Charge transfer with three strictly correlated electrons on 9 sites of a diamond lattice

A finite lattice model has three electrons, at most one per site. With coordinates in units of 1/√3, the sites are A (1,7,0), B (2,6,1), C (0,8,1), D (1,5,2), E (2,0,3), F (2,4,3), G (3,1,4), H (1,3,4), J (2,2,5). The Coulomb pair energy 120/r is rounded to w = 120, 73, 63, 52, 48, 42, 40, 37, 35, 33, 29, 28, 27, 25, 24 at squared distances r² = 1, 8/3, 11/3, 16/3, 19/3, 8, 9, 32/3, 35/3, 40/3, 17, 56/3, 59/3, 67/3, 24. For 0 ≤ x ≤ 0.55 the mean occupations are ρ = A 0.35, B 0.2, C 0.75 − x, D 0.55 − x, E 0.15 + x, F 0.25, G x, H 0.65 − x, J 0.1 + x. A plan is a mixture of configurations (lists of occupied sites) with these means, and V(x) is the least mean repulsion of any plan.

The pair energies are
    B   C   D  E   F   G   H   J
A 120 120  73 27  48  28  37  29
B      73 120 33  73  35  48  37
C          63 24  42  25  35  28
D             40 120  42  73  48
E                 52 120  63  73
F                     63 120  73
G                         73 120
H                            120

Lower bounds. For a potential u on the sites, let c be the least of repulsion minus summed u over the 84 configurations. Averaging over a plan gives V(x) ≥ c + Σ u_i ρ_i(x), a line of slope u_E + u_G + u_J − u_C − u_D − u_H. Each u below is optimal at the stated x, and a configuration that attains c is in brackets.
1. At x = 0, u = (94, 58, 83, 73, 0, 71, 12, 53, 21) has c = 210 − 248 = −38 (ACF) and Σuρ = 201.2 − 176x, so V ≥ 163.2 − 176x.
2. At x = 0.55, u = (4, 18, 0, 36, 105, 69, 153, 72, 112) has c = 129 − 221 = −92 (AEJ) and Σuρ = 115.8 + 262x, so V ≥ 23.8 + 262x.
3. Lines 1 and 2 cross at x ≈ 0.32, where u = (9, 26, 0, 44, 22, 43, 33, 43, 42) has c = 127 − 74 = 53 (AEF) and Σuρ = 78.75 + 10x, so V ≥ 131.75 + 10x.
4. Lines 1 and 3 cross at x ≈ 0.17, where u = (21, 38, 12, 53, 0, 52, 11, 52, 20) has c = 127 − 73 = 54 (AEF) and Σuρ = 101.9 − 86x, so V ≥ 155.9 − 86x.
5. Lines 2 and 3 cross at x ≈ 0.43, where u = (5, 19, 0, 37, 105, 70, 117, 73, 76) has c = 129 − 186 = −57 (AEJ) and Σuρ = 114.2 + 188x, so V ≥ 57.2 + 188x.
6. Lines 1 and 4 cross at x ≈ 0.08, where u = (77, 41, 66, 56, 0, 54, 12, 53, 21) has c = 192 − 196 = −4 (ACH) and Σuρ = 165.5 − 142x, so V ≥ 161.5 − 142x.
7. Lines 3 and 4 cross at x ≈ 0.25, where u = (9, 26, 0, 27, 5, 26, 16, 26, 25) has c = 127 − 40 = 87 (AEF) and Σuρ = 49.85 − 7x, so V ≥ 136.85 − 7x.
8. Lines 3 and 5 cross at x ≈ 0.42, where u = (5, 19, 0, 37, 22, 37, 34, 40, 43) has c = 129 − 70 = 59 (AEJ) and Σuρ = 68.75 + 22x, so V ≥ 127.75 + 22x.
9. Lines 2 and 5 cross at x ≈ 0.45, where u = (5, 19, 0, 37, 105, 70, 153, 73, 112) has c = 129 − 222 = −93 (AEJ) and Σuρ = 117.8 + 260x, so V ≥ 24.8 + 260x.
10. Lines 4 and 7 cross at x ≈ 0.24, where u = (21, 38, 12, 39, 0, 38, 11, 38, 20) has c = 127 − 59 = 68 (AEF) and Σuρ = 81.6 − 58x, so V ≥ 149.6 − 58x.
11. Lines 3 and 8 cross at x ≈ 0.33, where u = (9, 23, 0, 41, 22, 41, 34, 40, 43) has c = 127 − 72 = 55 (AEF) and Σuρ = 74.15 + 18x, so V ≥ 129.15 + 18x.

Upper bounds. At both ends, and wherever the highest line changes, a plan attains it:
x = 0: 0.45 CDH + 0.2 BCH + 0.15 AEF + 0.1 ACF + 0.1 ADJ costs 0.45·171 + 0.2·156 + 0.15·127 + 0.1·210 + 0.1·150 = 163.2.
Lines 1 and 6, x = 1.7/34 = 0.05: 0.35 CDH + 0.2 AEF + 0.2 BCH + 0.1 CDJ + 0.05 ACH + 0.05 ADJ + 0.05 AFG costs 0.35·171 + 0.2·127 + 0.2·156 + 0.1·139 + 0.05·192 + 0.05·150 + 0.05·139 = 154.4.
Lines 6 and 4, x = 5.6/56 = 0.1: 0.25 AEF + 0.25 CDH + 0.2 BCH + 0.2 CDJ + 0.1 AGH costs 0.25·127 + 0.25·171 + 0.2·156 + 0.2·139 + 0.1·138 = 147.3.
Lines 4 and 10, x = 6.3/28 = 0.225: 0.325 CDJ + 0.225 AGH + 0.125 AEF + 0.125 BEH + 0.125 CEF + 0.075 BCH costs 0.325·139 + 0.225·138 + 0.125·127 + 0.125·144 + 0.125·118 + 0.075·156 = 136.55.
Lines 10 and 7, x = 12.75/51 = 0.25: 0.3 CDJ + 0.25 AGH + 0.15 BEH + 0.15 CEF + 0.1 AEF + 0.05 BCJ costs 0.3·139 + 0.25·138 + 0.15·144 + 0.15·118 + 0.1·127 + 0.05·138 = 135.1.
Lines 7 and 3, x = 5.1/17 = 0.3: 0.3 AGH + 0.25 CDJ + 0.2 CEF + 0.15 BEJ + 0.05 AEF + 0.05 BEH costs 0.3·138 + 0.25·139 + 0.2·118 + 0.15·143 + 0.05·127 + 0.05·144 = 134.75.
Lines 3 and 11, x = 2.6/8 = 0.325: 0.325 AGH + 0.225 CEF + 0.2 BEJ + 0.2 CDJ + 0.025 AEF + 0.025 DEJ costs 0.325·138 + 0.225·118 + 0.2·143 + 0.2·139 + 0.025·127 + 0.025·161 = 135.
Lines 11 and 8, x = 1.4/4 = 0.35: 0.3 AGH + 0.2 BEJ + 0.2 CEF + 0.15 CDJ + 0.05 AEJ + 0.05 CFG + 0.05 DEJ costs 0.3·138 + 0.2·143 + 0.2·118 + 0.15·139 + 0.05·129 + 0.05·130 + 0.05·161 = 135.45.
Lines 8 and 5, x = 70.55/166 = 0.425: 0.2 AEJ + 0.2 BEJ + 0.2 CFG + 0.15 AGH + 0.125 DEJ + 0.075 CGH + 0.05 CEF costs 0.2·129 + 0.2·143 + 0.2·130 + 0.15·138 + 0.125·161 + 0.075·133 + 0.05·118 = 137.1.
Lines 5 and 9, x = 32.4/72 = 0.45: 0.25 AEJ + 0.2 BEJ + 0.2 CFG + 0.1 AGH + 0.1 CGH + 0.1 DEJ + 0.05 EFG costs 0.25·129 + 0.2·143 + 0.2·130 + 0.1·138 + 0.1·133 + 0.1·161 + 0.05·235 = 141.8.
Lines 9 and 2, x = 1/2 = 0.5: 0.25 AEJ + 0.2 BEJ + 0.15 CGH + 0.15 EFG + 0.1 AGJ + 0.1 CFG + 0.05 DEJ costs 0.25·129 + 0.2·143 + 0.15·133 + 0.15·235 + 0.1·177 + 0.1·130 + 0.05·161 = 154.8.
x = 0.55: 0.25 AEJ + 0.25 EFG + 0.2 BEJ + 0.1 AGJ + 0.1 CGH + 0.1 CGJ costs 0.25·129 + 0.25·235 + 0.2·143 + 0.1·177 + 0.1·133 + 0.1·173 = 167.9.
Mixing neighbouring plans attains it in between, so V is exact throughout. Its greatest sag below its end-to-end chord is 31.01, and relative to that the largest gap was 89% with 2 lines, 26% with 3, 5.5% with 4, 3.4% with 5, 3.3% with 6 or 7, 1.5% with 8 or 9 and 0.21% with 10.

At a kink two potentials are optimal, so their difference stops a combination of counts n from fluctuating:
x | slope | in every optimal plan
0.05 | −176 → −142 | n(EGHJ) = 1
0.1 | −142 → −86 | n(E) − n(F) − 2n(BD) − 53n(C) − 55n(A) = −55, and also n(AC) = 1
0.225 | −86 → −58 | n(DFH) = 1
0.25 | −58 → −7 | n(EGJ) = 1
0.3 | −7 → 10 | n(ABC) = 1
0.325 | 10 → 18 | 4n(GJ) + 3n(ACE) + n(F) = 7, and also n(FGJ) = 1
0.35 | 18 → 22 | n(ABDF) = 1
0.425 | 22 → 188 | 83n(EG) + 33n(FHJ) = 116
0.45 | 188 → 260 | n(GJ) = 1
0.5 | 260 → 262 | n(CEGJ) = 2
For any bias b between 22 and 188, V(x) − bx is least at x = 0.425.